Weighted clusters for the spin-1/2 XXZ model on a four-coordinated tetragonal net, J = (1, 1), Δ = 2

Spins 1/2 sit on an infinite four-coordinated tetragonal net. Its 3D cell has eight sites (A1 to A8), and A5(0,−2,−1) is A5 shifted by (0,−2,−1) cells. Each cell's 16 bonds form two symmetry classes:
class 1, J₁ = 1: A1–A2, A1–A5(0,−2,−1), A2–A8(1,−1,1), A3–A4, A3–A6(−1,−1,−1), A4–A7(0,0,1), A5–A8, A6–A7 (making chains)
class 2, J₂ = 1: A1–A3, A1–A3(0,−1,0), A2–A6, A2–A6(1,0,0), A4–A5, A4–A5(−1,0,0), A7–A8(−1,0,0), A7–A8(−1,−1,0) (making chains)
H = Σ J (SˣᵢSˣⱼ + SʸᵢSʸⱼ + Δ SᶻᵢSᶻⱼ) counts each bond once, with Δ = 2 and ħ = 1. Bound the ground-state energy per site, e.

Bounds are rounded outwards (lower ones down, upper ones up). Unless stated otherwise, gaps and percentages come from the printed numbers.

Let t₁, t₂ be the means of ⟨SˣSˣ + SʸSʸ⟩ over each class and z₁, z₂ those of ⟨SᶻSᶻ⟩ over each class. Then e = t₁ + t₂ + 2z₁ + 2z₂. One bond splits by its total Sᶻ, with levels −1, 0, 0.5. Term by term, e ≥ −2 × 1 = −2.0000.

Any state bounds e from above. These repeat a unit along the given cell vectors, perhaps with commuting or disjoint gates on top, so that interval arithmetic can evaluate them on the infinite lattice.
optimized unit | repeated by | e ≤
eight unentangled spins | (1,0,0) (0,1,0) (0,0,1) | −1 + 10⁻⁶
eight spins with 16 commuting gates exp(−iθSᶻSᶻ), one a bond, in local axes | (1,0,0) (0,1,0) (0,0,1) | −1.0790
one 8-site cluster | (1,0,0) (0,1,0) (0,0,1) | −1.0413
one 8-site cluster joined by two 4-site gates | (1,0,0) (0,1,0) (0,0,1) | −1.0712

For Anderson's cluster bound, spread one cell's total couplings, 8 for t₁, 8 for t₂, 16 for z₁ and 16 for z₂, over the matching terms in a cluster, to make an operator W. Averaged over its symmetry copies, ⟨W⟩ = 8e in the ground state, so e ≥ λ/8 for its lowest eigenvalue λ. The weights can be tuned, and other terms added with weights that cancel over equivalent places, since neither changes that average. These are six of 50 clusters tried with tuned weights, each the best trade-off of bound and simplicity in its size range, except V, picked as a weaker contrast:
I, A1 with its four neighbours: A1, A3, A3(0,−1,0), A2, A5(0,−2,−1)
II, a class-1 bond with its six neighbours: A1, A2, A3, A6, A3(0,−1,0), A6(1,0,0), A5(0,−2,−1), A8(1,−1,1)
III, a class-1 bond with its six neighbours and two further sites: A1, A2, A3, A6, A3(0,−1,0), A6(1,0,0), A5(0,−2,−1), A8(1,−1,1), A4, A7
IV, a class-1 bond with its six neighbours and four further sites: A1, A2, A3, A6, A3(0,−1,0), A6(1,0,0), A5(0,−2,−1), A8(1,−1,1), A1(0,1,0), A2(−1,0,0), A4, A7
V, an octagon with four of its 16 neighbours: A1, A2, A6(1,0,0), A7(1,0,0), A8, A5, A4, A3, A6, A1(0,1,0), A4(1,0,0), A8(0,−1,0)
VI, a class-1 bond with its six neighbours and six further sites: A1, A2, A3, A6, A3(0,−1,0), A6(1,0,0), A5(0,−2,−1), A8(1,−1,1), A1(0,1,0), A2(−1,0,0), A4(0,−1,0), A7(1,0,0), A4, A7

The table has certified lower bounds on e, with the number of free weights in brackets. The gap is from a row's best bound to the best trial state's energy, relative to that energy's magnitude, 1.0790.
cluster | sites | bonds by class | equal weights | tuned weights | added pair terms | added four-site terms | gap | seconds
I | 5 | 2+2 | −1.1514 | none free | none free | none free | 6.7% | <0.1
II | 8 | 3+4 | −1.1440 | −1.1167 (4) | −1.1144 (8) | −1.1136 (30) | 3.2% | 0.3
III | 10 | 5+4 | −1.1949 | −1.1092 (6) | −1.0962 (14) | not run | 1.6% | 0.7
IV | 12 | 5+6 | −1.1740 | −1.1013 (8) | −1.0898 (22) | not run | 1.0% | 4
V | 12 | 4+8 | −1.2172 | −1.1935 (2) | −1.1776 (6) | not run | 9.1% | 0.7
VI | 14 | 7+6 | −1.1925 | −1.0993 (10) | −1.0876 (36) | not run | 0.80% | 32
On VI, tuned weights close 82% of the gap from −1.1925 and added pair terms 10%. The 10 sites of III beat the 12 of V by 0.0814.

Number the sites of IV from 1 to 12. Each row's terms share its weight evenly.
for | terms | equal weight | mean in a ground state of that W | tuned weight
t₁ | 1–2 | 1.6 | −0.083 | 2
t₁ | 1–7, 2–8 | 3.2 | −0.190 | 4.7
t₁ | 3–11, 4–12 | 3.2 | −0.250 | 1.3
t₂ | 1–3, 2–4 | 8/3 | −0.073 | 2.8
t₂ | 1–5, 2–6 | 8/3 | −0.148 | 4.1
t₂ | 3–9, 4–10 | 8/3 | −0.191 | 1.1
z₁ | 1–2 | 3.2 | −0.189 | 14.5
z₁ | 1–7, 2–8 | 6.4 | −0.230 | 1.4
z₁ | 3–11, 4–12 | 6.4 | −0.226 | 0.1
z₂ | 1–3, 2–4 | 16/3 | −0.172 | 13.8
z₂ | 1–5, 2–6 | 16/3 | −0.222 | 2
z₂ | 3–9, 4–10 | 16/3 | −0.211 | 0.2
Equal weights let t₁ be −0.250 on 3–11 but −0.083 on the equivalent 1–2. Tuning gives these two terms the weights 0.65 and 2.0, and both means become −0.117 in a mixture of the tuned W's lowest states. For total Sᶻ = 0, 1, 2, 3, 4, W's lowest levels are −8.8101, −8.7823, −8.6751, −8.3445, −7.7823, and no other sector goes below the least of them. With these rounded weights, interval Cholesky factorization proves W ≥ −8.8102, so e ≥ −1.1013.

That optimum still tells apart operators that the lattice makes equivalent. Added terms equalize the sets (a), (b) and (c) in turn, each the best of up to four tried, using five of the 14 further free weights.
set | added terms | mean just before its turn | weight
(a) | Sᶻ₁Sᶻ₆, Sᶻ₂Sᶻ₅ | 0.210 | 0.3
(a) | Sᶻ₁Sᶻ₁₁, Sᶻ₂Sᶻ₁₂ | 0.201 | −6
(a) | Sᶻ₃Sᶻ₇, Sᶻ₄Sᶻ₈ | 0.214 | 5.7
(b) | SˣSˣ + SʸSʸ on 1–6, 2–5 | 0.032 | 0.3
(b) | SˣSˣ + SʸSʸ on 1–11, 2–12 | 0.025 | −2.2
(b) | SˣSˣ + SʸSʸ on 3–7, 4–8 | 0.035 | 1.9
(c) | SˣSˣ + SʸSʸ on 5–11, 6–12 | −0.095 | −0.2
(c) | SˣSˣ + SʸSʸ on 7–9, 8–10 | 0.001 | 0.2
The twelve earlier weights are now 2.8, 4.1, 1.1, 2.7, 5, 0.3, 13.6, 7.2, −4.8, 14.5, 1.3, 0.2. With this rounding, W ≥ −8.7541, so e ≥ −1.0943, a gain of 0.007. With unrounded weights, the three steps bring 73%, 10% and 17% of the gain. The table's −1.0898 comes from a separate certificate, with all 22 free weights tuned to seven decimals.

The best lower bound is the table's entry for VI with added pair terms, whose certificate isn't printed. So −1.0876 ≤ e ≤ −1.0790, which is 0.0790 to 0.0876 below the unentangled state's −1. Quantum Monte Carlo on 1152 sites at temperature 1/40 gives an uncertified −1.0813 ± 0.0001, 73% of the way from the lower bound to the upper.
uncertified mean | optimum of cluster VI | best trial state | difference × coefficient in e
t₁ | −0.0923 | −0.0752 | 0.0171
t₂ | −0.0926 | −0.0752 | 0.0174
z₁ | −0.2258 | −0.2322 | −0.0128
z₂ | −0.2255 | −0.2322 | −0.0134
The last column adds up to 0.0083, which differs from cluster VI's gap of 0.0086 owing to rounding.

Retuning cluster IV, without added terms, at other values of Δ gives these bounds, beside its uncertified means:
Δ | e ≥ | t₁ | t₂ | z₁ | z₂
0.5 | −0.6412 | −0.29 | −0.28 | −0.08 | −0.07
1 | −0.7357 | −0.25 | −0.24 | −0.13 | −0.12
1.5 | −0.8941 | −0.17 | −0.16 | −0.19 | −0.19
2.5 | −1.3284 | −0.09 | −0.08 | −0.23 | −0.23
3 | −1.5642 | −0.07 | −0.06 | −0.24 | −0.24
4 | −2.0473 | −0.05 | −0.04 | −0.24 | −0.24
Used as a trial state at another Δ, the original ground state has energy e + (z₁ + z₂)(Δ − 2), which can't be below that row's bound. Since e ≤ −1.0790, Δ = 4 gives z₁ + z₂ ≥ (−2.0473 + 1.0790)/2 ≥ −0.485 and Δ = 1.5 gives z₁ + z₂ ≤ (−0.8941 + 1.0790)/(−0.5) ≤ −0.369.